Barta bounds for the 5dσ level of SH¹⁶⁺ at R = 1

An electron in ℝ³ has H = −½Δ − 16/r_A − 1/r_B in atomic units, with A and B fixed 1 apart. With ξ = r_A+r_B and η = r_B−r_A, 5dσ is f(ξ)g(η), where f has 2 nodes and g has 2 nodes. We enclose its energy E without any integral.

Bounds are rounded outwards (lower ones down, upper ones up). Gaps come from the printed bounds.

For E = −2p², 2r_Ar_B(H−E) acts on fg as the sum of
X = −(ξ²−1)∂² − 2ξ∂ + p²(ξ²−1) − 17ξ and Y = −(1−η²)∂² + 2η∂ + p²(1−η²) − 15η.
X's third eigenvalue α and Y's third β grow with p and cancel at 5dσ, so α + β ≥ 0 at some p proves E ≥ −2p². Barta's inequality, applied between the nodes, keeps them within the ranges of Xf/f and Yg/g for trial functions with the right numbers of nodes. These ratios have poles unless Xf and Yg vanish at the nodes.

From below, take p = 1.705, t = (ξ−1)/(ξ+1) in [0,1), and f = (ξ+1)^(3.986) e^(−1.705ξ)h(t). Then Xf/f has the term (3.41×4.986 − 17)ξ ≥ 0.00226, and the rest is −17.5783 − 15.8882t − [t(1−t)²h″ + (1 − 0.848t − 6.972t²)h′]/h. Put h = (t−0.1681)(t−0.4735)exp(∫v dt) with v ≈ 0.4554 − 0.1162t, which makes Xf vanish at 0.1681 and 0.4735. That makes the rest
−9.9729 − 0.2488t + 0.7625t² − 0.6618t³ + 0.1329t⁴ − 0.0135t⁵,
whose turning and end values are −9.9729 at t = 0, −9.9975 at 0.23, −9.9707 at 0.72 and −10.0016 at 1. Adding the ξ term's 0.00226, α ≥ −10.000.
Put g = (η−0.365)(η−0.887)exp(∫v dη) with v = ℓ + (η−0.365)(η−0.887)(0.169), where ℓ ≈ 2.4016 − 0.1776η has the least degree that makes Yg vanish at 0.365 and 0.887. Then Yg/g = 2.9070 − 15η − 2.9070η² − (1−η²)(5.6445 − 1.5740η + 0.9817η² − 0.1315η³ + 0.0286η⁴) + 2η(2.4564 − 0.3892η + 0.169η²) − (−12.8205 − 8.4858η + 1.1336η² − 0.676η³), the last bracket coming from differentiating the factor (η−0.365)(η−0.887). That is
10.0831 − 0.0275η − 0.1563η² − 0.4285η³ + 0.9532η⁴ − 0.1315η⁵ + 0.0286η⁶,
whose turning and end values are 11.4960 at η = −1, 10.0308 at 0.55 and 10.3210 at 1. So β ≥ 10.030, α + β ≥ 0.03, and E ≥ −2(1.705)² ≥ −5.815. Here and below, coefficients are shown rounded, but each step and value uses the exact ones.

From above, take p = 1.68, and f = (ξ+1)^(4.059) e^(−1.68ξ)h(t). Then Xf/f has the term (3.36×5.059 − 17)ξ ≤ −0.00176, and the rest is −17.6972 − 16.4755t − [t(1−t)²h″ + (1 − 0.602t − 7.118t²)h′]/h. Put h = (t−0.1774)(t−0.4835)exp(∫v dt) with v ≈ 0.5052 − 0.1445t, which makes Xf vanish at 0.1774 and 0.4835. That makes the rest
−10.4972 − 0.2552t + 0.8906t² − 0.8742t³ + 0.1878t⁴ − 0.0209t⁵,
whose turning and end values are −10.4972 at t = 0, −10.5193 at 0.20, −10.4956 at 0.63 and −10.5691 at 1. Adding the ξ term's −0.00176, α ≤ −10.497.
Put g = (η−0.363)(η−0.887)exp(∫v dη) with v = ℓ + (η−0.363)(η−0.887)(0.413), where ℓ ≈ 2.3785 − 0.1433η has the least degree that makes Yg vanish at 0.363 and 0.887. Then Yg/g = 2.8224 − 15η − 2.8224η² − (1−η²)(5.6480 − 2.4868η + 2.5095η² − 0.5448η³ + 0.1706η⁴) + 2η(2.5115 − 0.6595η + 0.413η²) − (−13.2886 − 7.5038η + 1.6056η² − 1.652η³)
= 10.4631 + 0.0135η − 2.6085η² + 0.5360η³ + 2.3389η⁴ − 0.5448η⁵ + 0.1706η⁶,
whose turning and end values are 10.3592 at η = −1, 9.6574 at −0.73, 10.4631 at 0.003, 9.8674 at 0.71 and 10.3687 at 1. So β ≤ 10.464, α + β ≤ −0.033, and E ≤ −2(1.68)² ≤ −5.64.

At p = 1.705, α's floor −10.000 becomes −10.98 with the node 0.1681 at 0.1581, −16.16 with the node 0.1681 at 0.1781, −20.22 with the node 0.4735 at 0.4635 and −11.16 with the node 0.4735 at 0.4835. At p = 1.705, β's floor 10.030 becomes 7.37 with the node 0.365 at 0.315, 5.69 with the node 0.365 at 0.415, −7.90 with the node 0.887 at 0.837, −10.90 with the node 0.887 at 0.937 and 9.70 without the coefficient 0.169. Without (ξ+1)^(3.986), Xf/f would fall like −13.59ξ and give no bound.

Tuning p, the nodes and the polynomials in the two exponents, of the listed degrees in t and η, gives these bounds on E. It starts from a fit to the finite-difference results below. The slack is how far the floors lie under α and β at the true p.
degrees | lower | upper | gap/(−E) | slack under α, β | time
2, 2 | −5.83 | −5.46 | 6.4% | 0.02, 0.2 | 0.2 s
2, 3 | −5.79 | −5.66 | 2.3% | 0.02, 0.09 | 0.1 s
3, 4 | −5.765 | −5.728 | 0.64% | 0.0004, 0.04 | 0.1 s
3, 5 | −5.758 | −5.744 | 0.24% | 0.0004, 0.01 | 0.2 s
4, 6 | −5.7548 | −5.7497 | 0.089% | 8×10⁻⁵, 0.005 | 0.2 s
5, 8 | −5.75350 | −5.75281 | 0.012% | 1×10⁻⁶, 0.0009 | 0.2 s
6, 10 | −5.753270 | −5.753170 | 0.0017% | <10⁻⁶, 0.0002 | 0.3 s

Finite differences, uncertified, give E ≈ −5.75322 and α = −β ≈ −10.17, with f vanishing at t ≈ 0.171 and 0.477 and g vanishing at η ≈ 0.366 and 0.886.